Temple and Schur bounds for Cu₄Ni as a 5-site fragment of the triangular lattice

Site 1 is Ni²⁺ (s = 1); sites 2, 3, 4, 5 are Cu²⁺ (s = 1/2). H = Σ J Sᵢ·Sⱼ over 5 bonds (model values, cm⁻¹):
J = 44 on 1–3
J = 40 on 1–4
J = 20 on 3–4
J = 11 on 2–3
J = 10 on 4–5
Bound E(S), the lowest energy of total spin S, and find the ground state's spin.

Bounds are rounded outwards (lower ones down, upper ones up), and the squared elements w and the terms of Schur's sum are rounded up. Errors and differences come from the printed numbers.

With S(…) summing spins, H is H₀ = 20 S₃·S₄ + 40 S₁·S(3,4) plus V = 4 S₁·S₃ + 11 S₂·S₃ + 10 S₄·S₅. If S(3,4), S(1,3,4) and S(1,3,4,5) have spins a, b and c, H₀ has Kambe's levels ε = −10 a(a+1) + 20 b(b+1) − 55. Piece by piece,
  4 S₃·S(1,2) ≥ −4×(1/2)×(3/2 + 1) = −5
  7 S₂·S₃ ≥ −7×(1/2)×(1/2 + 1) = −5.25
  10 S₄·S₅ ≥ −10×(1/2)×(1/2 + 1) = −7.5
Pairs in several pieces get their full J: 7 + 4 = 11 on 2–3. So V ≥ −5 − 5.25 − 7.5 = −17.75.

By Weyl, a sector's nth level is at least its nth ε − 17.75; ρ is this bound for n = 2. Its first Kambe state has ⟨H⟩ = η ≥ E, where each bond of V adds J × projection factors × the dot product of the groups it joins. V's squared elements w to other states follow from 6j symbols, and only nonzero ones are listed. Temple gives E ≥ η − Σw/(ρ − η) if η < ρ. The Schur complement gives E ≥ L if L < ρ and Σ w/(ε − 17.75 − L) ≤ η − L.

S = 0, 3 multiplets: (a, b, c) = (1, 0, 1/2) at ε = −75, (1, 1, 1/2) at −35, (0, 1, 1/2) at −15.
  η = −75 + 4×(1/2)×(−2) + 0 + 0 = −79, and ρ = −52.75.
  To (1, 1, 1/2) at −35: w = (11 − 10)²×1/8 = 0.125
  To (0, 1, 1/2) at −15: w = (11 + 10)²×1/16 < 27.57
  Temple: E ≥ −79 − 27.695/26.25 ≥ −80.056.
  Schur: L = −79.594 works, as 0.125/26.844 + 27.57/46.844 ≤ 0.0047 + 0.5886 = 0.5933 ≤ 0.594.

S = 1, 6 multiplets: (a, b, c) = (1, 0, 1/2) at ε = −75, (1, 1, 1/2) at −35, (1, 1, 3/2) at −35, (0, 1, 1/2) at −15, …
  η = −75 + 4×(1/2)×(−2) + 0 + 0 = −79, and ρ = −52.75.
  To (1, 1, 1/2) at −35: w = (11 + 3×10)²×1/72 < 23.35
  To (1, 1, 3/2) at −35: w = 11²×1/9 < 13.45
  To (0, 1, 1/2) at −15: w = (11 − 3×10)²×1/144 < 2.507
  To (0, 1, 3/2) at −15: w = 11²×1/18 < 6.723
  Temple: E ≥ −79 − 46.03/26.25 ≥ −80.754.
  Schur: L = −80.519 works, as 23.35/27.769 + 13.45/27.769 + 2.507/47.769 + 6.723/47.769 ≤ 0.8409 + 0.4844 + 0.0525 + 0.1408 = 1.5186 ≤ 1.519.

Diagonalization certifies −79.4285 ≤ E(0) ≤ −79.4284. Errors from that upper end, relative to η − E ≈ −79 + 79.4284 = 0.4284, with Schur and Ritz keeping the lowest Kambe states exactly:
  Weyl: ≥ −92.75 (3110%)
  Temple: ≥ −80.056 (146%)
  1 state: ≥ −79.594 (39%), ≤ −79 (100%)
  2 states: ≥ −79.589 (37%), ≤ −79.003 (99.3%)
Second-order perturbation theory, −79 − 0.125/40 − 27.57/60 ≈ −79.463, is too low by 8.1% of η − E.

For other spins Weyl gives E(2) ≥ −52.75 from (1, 1, 3/2), E(3) ≥ 27.25 from (1, 2, 5/2). That leaves S = 0 and 1 open. With every sector diagonalized, E(1) ≤ −80.1411 and any other spin has E ≥ −79.4285, so 1 is lowest, by at least 0.7126 cm⁻¹.